Certified bond orders and spin densities of a seven-site cluster with 12 bonds in the extended Hubbard model

The seven sites have one orbital each, and the 12 bonds are 1–2–3–4–5, 6–7, 1–3, 1–4, 2–4, 2–5, 2–6, 3–5 and 3–6. The Hamiltonian is H = −t Σ hᵢⱼ + U Σ nᵢ↑nᵢ↓ + V Σ (nᵢ − 1)(nⱼ − 1), where hᵢⱼ = Σσ (c†ᵢσ cⱼσ + h.c.) hops along a bond. Here t = −1, U = 6 and V = 3 on the bonds, so energies are in units of |t|.

Consider the lowest state of this finite lattice model with seven electrons and total spin S = Sᶻ = 1/2, or the equal mixture if there are several. We bound its expectation values of 12 local operators X, such as h₂₄, Sᶻ₄, n₁↑n₁↓ and S₆·S₇. A bond's order is ⟨hᵢⱼ⟩/2.

Bounds are rounded outwards (lower ones down, upper ones up, after a tiny safety margin that can shift even round values). Ratios and percentages come from the printed numbers.

The one-electron levels are −2.115, −1.357, −1, −0.503, 0, 1.062 and 3.912, so seven free electrons leave an open shell, with one in the orbital at −0.503. Site by site, the frontier orbital is (0.15, −0.26, −0.26, 0.45, 0.15, −0.35, 0.70) at −0.503. A Lanczos vector of spin 1/2 over 1225 determinants shows that the lowest doublet has ⟨H⟩ ≤ −5.1920, against −4.5327 for the best determinant found, a correlation energy of 0.6593. So that doublet's ⟨X⟩ lies between the least and greatest values over all moments that obey its ceiling on ⟨H⟩, make ⟨A†B⟩ a positive semidefinite matrix, and have ⟨A†Z⟩ = 0 for Z = Σnᵢ − 7 and the total Sᶻ − 1/2 and S⁺. They are also invariant under the four permutations of the sites that preserve H. A and B run over 1, cᵢσ, nᵢ, nᵢ↑nᵢ↓, cᵢ↑cᵢ↓ and the spins Sᵢ and the families below, together with adjoints, spin-rotated images and i ↔ j.

level | added | moments | ⟨H⟩ ≥ | room under the ceiling | room/correlation energy | seconds for all X
1 | nᵢ↓cᵢ↑ on the 7 sites | 233 | −8.9615 | 3.7695 | 572% | 2.1
2 | c†c and cc on all 21 pairs (the D, Q and G conditions) | 869 | −5.6750 | 0.4830 | 73% | 41
3 | Sᶻᵢcⱼ↑ + S⁻ᵢcⱼ↓ on the 12 bonds; nᵢcⱼ↑ on the 12 bonds; c†ⱼ↓cᵢ↑cᵢ↓ on the 12 bonds | 1949 | −5.4879 | 0.2959 | 45% | 140
4 | stationarity conditions, ⟨[H, A†B]⟩ = 0, true of any eigenstate, for A and B of the form cᵢ↑ or nᵢ↓cᵢ↑ | 1987 | −5.4771 | 0.2851 | 43% | 160

Each end of each interval on ⟨X⟩ has its own verified certificate.

X | free electrons | level 1 | level 2 | level 3 | level 4 | symmetry-averaged trial state
h₁₂ | −0.594 | [−1.01, 0.57] | [−0.90, −0.17] | [−0.852, −0.258] | [−0.820, −0.302] | −0.663
h₁₄ | −0.976 | [−1.42, 1.13] | [−1.18, 0.03] | [−1.101, −0.088] | [−1.060, −0.179] | −0.606
h₂₃ | −1.096 | [−2.01, 1.84] | [−1.44, 0.28] | [−1.365, 0.061] | [−1.251, 0.011] | −1.042
h₂₄ | −0.566 | [−1.42, 1.05] | [−1.02, 0.12] | [−0.883, 0.014] | [−0.826, −0.063] | −0.326
h₆₇ | −1.261 | [−2.01, 1.79] | [−1.81, −0.03] | [−1.741, −0.306] | [−1.639, −0.406] | −1.322
h₂₄ − h₆₇ | 0.695 | [−2.58, 2.97] | [−0.57, 1.68] | [−0.238, 1.544] | [−0.116, 1.393] | 0.996
Sᶻ₄ | 0.101 | [−0.26, 0.51] | [−0.22, 0.49] | [−0.191, 0.469] | [−0.178, 0.439] | 0.333
Sᶻ₆ | 0.062 | [−0.25, 0.50] | [−0.20, 0.29] | [−0.182, 0.228] | [−0.163, 0.197] | −0.063
n₁↑n₁↓ | 0.104 | [−0.01, 0.93] | [−0.01, 0.38] | [−0.001, 0.304] | [0.005, 0.294] | 0.017
n₂↑n₂↓ | 0.526 | [−0.01, 0.94] | [0.03, 0.73] | [0.077, 0.656] | [0.087, 0.614] | 0.484
S₂·S₄ | −0.025 | [−0.73, 0.73] | [−0.34, 0.18] | [−0.280, 0.144] | [−0.268, 0.139] | 0.008
S₆·S₇ | −0.126 | [−0.75, 0.75] | [−0.62, 0.14] | [−0.574, 0.049] | [−0.533, 0.027] | −0.335

No level proves that ⟨h₂₄⟩ > ⟨h₆₇⟩, that the interaction lowers ⟨n₁↑n₁↓⟩, that the interaction lowers ⟨S₆·S₇⟩ or that the spin density on site 6 is negative, as in the trial state. Subtracting level 4's intervals of h₂₄ and h₆₇ would give [−0.420, 1.576], 1.32 times as wide as bounding the difference itself. Stationarity narrows the intervals by 4% for S₂·S₄ up to 15% for h₂₄ − h₆₇.

A worse trial state raises the ceiling. At level 3 the interval for h₆₇ then grows like this:

ceiling raised by | room | interval | width/√room
0 | 0.2959 | [−1.741, −0.306] | 2.6
0.3 | 0.5959 | [−1.886, 0.030] | 2.5
0.9 | 1.1959 | [−1.988, 0.516] | 2.3
4 | 4.2959 | [−2.001, 1.872] | 1.9

From the first row to the third, the width goes as the room to the power 0.40.